Entropy of a five-state model with exclusions on the square lattice

Each site of the infinite square lattice is in one of the states a, b, c, d, e. Nearest neighbours may not form the pairs bb, be, cc, cd, dd or ee, in either order. All allowed configurations have weight 1. Bound κ = lim Z^(1/N), where Z sums these weights on a rectangle of N sites with free boundaries. The entropy per site is ln κ.

Bounds are rounded outwards (lower ones down, upper ones up), and the gaps between them come from the printed numbers.

Let λₙ and μₙ be the growth factors of Z per row on an open strip and on a cylinder, with rows of n sites. Building Z column by column instead uses a matrix S that is symmetric, because the weights are mirror symmetric. Rayleigh's principle for S, with half of a strip as trial vector, gives κ^(n−m) ≥ λₙ/λₘ for odd m < n, and tr Sⁿ gives κⁿ ≤ μₙ for even n (Calkin–Wilf).

Each growth factor is the top eigenvalue of a transfer matrix T. Rows equivalent under spatial symmetry, exchanging c with d, exchanging b with e or exchanging b with c and d with e form one class, as do those joined by a slash, which continue alike. Entry (i, j) sums the weights of all rows of class j that can follow one of class i. Rows that are forbidden, or that nothing can follow, are left out.

Strip of 1, on a, b: T = [1 4; 1 2], so λ₁ = (3 + √17)/2 ≈ 3.5616.
Strip of 2, on aa, ab, bc: T = [1 8 8; 1 6 4; 1 4 4] has the characteristic factor x² − 10x − 8, so λ₂ = 5 + √33 ≈ 10.745. Closing it changes nothing, so μ₂ = λ₂.
Strip of 3, on aaa, aab, aba, abc, bab/bae, bac, bcb/bce: T = [1 8 4 16 8 8 16; 1 6 4 12 4 4 8; 1 8 2 8 8 8 8; 1 6 2 8 4 4 8; 1 4 4 8 4 0 8; 1 4 4 8 0 4 0; 1 4 2 8 4 0 8] maps (21, 14, 15, 12, 11, 8, 10) to (697, 465, 491, 387, 357, 265, 327), so 387/12 ≤ λ₃ ≤ 465/14. Numerically, λ₃ ≈ 32.704.
Cylinder of 3, on aaa, aab, abc: T = [1 12 24; 1 10 16; 1 8 12] has the characteristic factor x³ − 23x² − 22x + 8, so μ₃ ≈ 23.906.
Strip of 4, on aaaa, aaab, aaba, aabc, abab/abae, abac, abca, abcb/abce, baab/baae, baac, babc/baec, bacb/bace, bcbc/bcbd/bced: T = [1 8 8 16 16 16 8 32 8 8 32 32 32; 1 6 8 12 12 12 8 24 4 4 16 16 16; 1 8 6 12 12 12 4 16 8 8 24 24 16; 1 6 6 12 8 8 4 16 4 4 16 16 16; 1 6 6 8 12 8 4 16 4 4 16 8 16; 1 6 6 8 8 12 4 8 4 4 8 16 0; 1 8 4 8 8 8 4 16 8 8 16 16 16; 1 6 4 8 8 4 4 16 4 4 16 8 16; 1 4 8 8 8 8 8 16 4 0 0 16 0; 1 4 8 8 8 8 8 16 0 4 16 0 16; 1 4 6 8 8 4 4 16 0 4 16 0 16; 1 4 6 8 4 8 4 8 4 0 0 16 0; 1 4 4 8 8 0 4 16 0 4 16 0 16] maps (27, 18, 19, 15, 14, 11, 15, 13, 11, 13, 12, 8, 11) to (2683, 1791, 1881, 1489, 1421, 1097, 1523, 1283, 1071, 1319, 1177, 813, 1095), so 1071/11 ≤ λ₄ ≤ 813/8. Numerically, λ₄ ≈ 99.579.
Cylinder of 4, on aaaa, aaab, aabc, abab/abae, abac, abcb/abce, bcbc/bcbd/bced: T = [1 16 32 16 16 64 32; 1 14 24 12 12 40 16; 1 12 20 8 8 32 16; 1 12 16 12 8 32 16; 1 12 16 8 12 16 0; 1 10 16 8 4 32 16; 1 8 16 8 0 32 16] maps (34, 23, 19, 19, 13, 17, 16) to (3122, 2132, 1746, 1746, 1194, 1572, 1474), so 3122/34 ≤ μ₄ ≤ 2132/23. Numerically, μ₄ ≈ 92.235.

Each eigenvalue lies between a Rayleigh quotient and the largest ratio (Tv)ᵢ/vᵢ of a positive vector (Collatz–Wielandt), and what follows uses those enclosures unrounded, or the exact values. The table takes the best m, and gives the least gap so far in ln κ over the entropy, Δ ≈ 1.1 per site. The times at n = 3 and 5 include finding μₙ.
n | m | κ ≥ | κ ≤ | gap/Δ | time
2 | 1 | 3.0168 | 3.2779 | 7.5% | <0.01 s
3 | 1 | 3.0302 | – | 7.1% | 0.01 s
4 | 3 | 3.0448 | 3.0991 | 1.6% | 0.02 s
5 | 3 | 3.0455 | – | 1.6% | 0.09 s
6 | 5 | 3.0470 | 3.0711 | 0.72% | 0.6 s
7 | 5 | 3.0473 | – | 0.71% | 0.6 s
8 | 7 | 3.0479 | 3.0614 | 0.40% | 15 s

Parity matters here: μ₃^(1/3) = 2.881 is below κ. The trial vector may also weight the states a, b, c, d, e along each side of the strip: (8, 7, 7, 7, 7) lifts √(λ₃/λ₁) from 3.0302 to 3.0336, and (1, 3, 3, 0, 0) lifts √(λ₅/λ₃) from 3.0455 to 3.0475.

Altogether 1.1144 ≤ ln κ ≤ 1.1189. With activities exp(∓0.2) for state a, μ₈ gives κ ≤ 2.8485 and κ ≤ 3.3345. By convexity, with κ ≥ 3.0479, its share ρ of the sites obeys 0.33 ≤ ρ ≤ 0.45.